Lowest energy at 3 flux quanta per cell in an oblique lattice with plane group p2

A spinless charge in the infinite plane has H = (−i∇ − A)² + V, with

V = −0.3 C₁ − 0.3 C₂
C₁ = cos x
C₂ = cos y

The coordinates are the phases bᵢ·r of the cell's reciprocal basis, so ∇² = ∂x² + 0.5∂x∂y + 2∂y², with energies in units of ħ²b₁²/2m. Reciprocal vectors G = (h, j) have integer entries, and |G|² = h² + 0.5hj + 2j². Lengths are in units of 1/b₁. The field B = curl A is uniform, and B times the cell's area is 2π × 3. Bound the bottom E₀ of the spectrum.

Bounds are rounded outwards (lower ones down, upper ones up) unless marked ≈, and the factors exp(−X/2) and √(1 − exp(−X)) below are rounded up. Percentages come from the printed numbers.

The cell's area is 4π²/√1.9375, so B ≈ 0.6646029, and without V the Landau levels are (2n + 1)B. Term by term, V ≥ v = −(0.3×1 + 0.3×1) = −0.6. Hence E₀ ≥ B + v ≥ 0.064. By the diamagnetic inequality, E₀ is also at least its value with no field, which plane waves put above −0.066. To mix the two, let K = (−i∇ − A)² ≥ B and write H = 0.8K + (0.2K + V). The bracket is at least the bottom of −0.2∇² + V, which plane waves put above −0.237. So E₀ ≥ 0.8B − 0.237 ≥ 0.294, better than either.

Let P project on the lowest Landau level. It turns a wave exp(iG·r) into exp(−X/2) times a unitary, with X = |G|²/2B. These are the waves of V and V²:

wave | G² | sum of coefficients' sizes ≤ | X | exp(−X/2) ≤
C₁ | 1 | 1 | 0.752 | 0.687
C₂ | 2 | 1 | 1.5047 | 0.472
C₃ = cos(x − y) | 2.5 | 1 | 1.88 | 0.391
C₄ = cos(x + y) | 3.5 | 1 | 2.63 | 0.269
C₅ = cos 2x | 4 | 1 | 3.01 | 0.223
C₆ = cos 2y | 8 | 1 | 6.02 | 0.050

So ‖PVP‖ ≤ 0.3×0.687 + 0.3×0.472 = 0.3477. Each wave leaks out of the level with amplitude √(1 − exp(−X)), so the squared coupling to higher levels is at most (0.3×0.728 + 0.3×0.882)² ≤ 0.234. It's also at most ‖PV²P‖, and
V² = 0.09 + 0.09 C₃ + 0.09 C₄ + 0.045 C₅ + 0.045 C₆
makes that at most 0.09 + 0.09×0.391 + 0.09×0.269 + 0.045×0.223 + 0.045×0.05 ≤ 0.162. The two blocks of H are at least B − 0.3477 ≥ 0.3169 and 3B + v ≥ 1.3938. The 2×2 matrix with that diagonal and squared coupling 0.162 gives E₀ ≥ 0.183, which is no improvement. From above, the level's Gaussian state damps each wave by exp(−X). Centred at (0, 0)π, where C₁ ≈ 1.00 and C₂ ≈ 1.00, it gives E₀ ≤ 0.457.

The unitaries for (1, 0) and (0, 1) commute up to exp(±2πi × 1/3), so they reduce to 3×3 clock and shift matrices, times phases exp(iθ₁) and exp(iθ₂). Now let P keep N levels. At each θ, Ritz's method gives an upper bound. Any E < (2N + 1)B + v is a lower one if no eigenvalue falls below it on subtracting [PV²P − (PVP)²]/[(2N + 1)B + v − E] (Schur). The best state's energy is stationary in θ, so a grid of half-spacing δ misses it by at most ½Σ|V(G)|(|h| + |j|)²δ² ≈ 0.300δ², an allowance that the lower bounds include.

N | (2N + 1)B + v | E₀ ≥ | E₀ ≤ | width/(B − E₀) | allowance for θ | time
1 | 1.39 | 0.371 | 0.423 | 20% | 0.0010 | 0.1 s
2 | 2.72 | 0.394 | 0.411 | 6.4% | 0.00011 | 0.2 s
4 | 5.38 | 0.39824 | 0.39921 | 0.36% | 1.3×10⁻⁵ | 0.2 s
8 | 10.70 | 0.398374 | 0.398392 | 0.0068% | 1.3×10⁻⁵ | 0.3 s
20 | 26.65 | 0.398374 | 0.398388 | 0.0053% | 1.3×10⁻⁵ | 0.97 s

So 0.398374 ≤ E₀ ≤ 0.398388, and the lattice lowers the energy by between 0.266214 and 0.266229. The lowest level's upper bound alone finds 91% of the proved 0.266214. At other fields:

flux quanta | B | E₀ | B − E₀
0 | 0 | [−0.066, −0.065] | [0.065, 0.066]
2 | 0.4431 | [0.219, 0.220] | [0.223, 0.225]
3 | 0.6646029 | [0.398374, 0.398388] | [0.266214, 0.266229]
6 | 1.3292 | [0.964, 0.965] | [0.364, 0.366]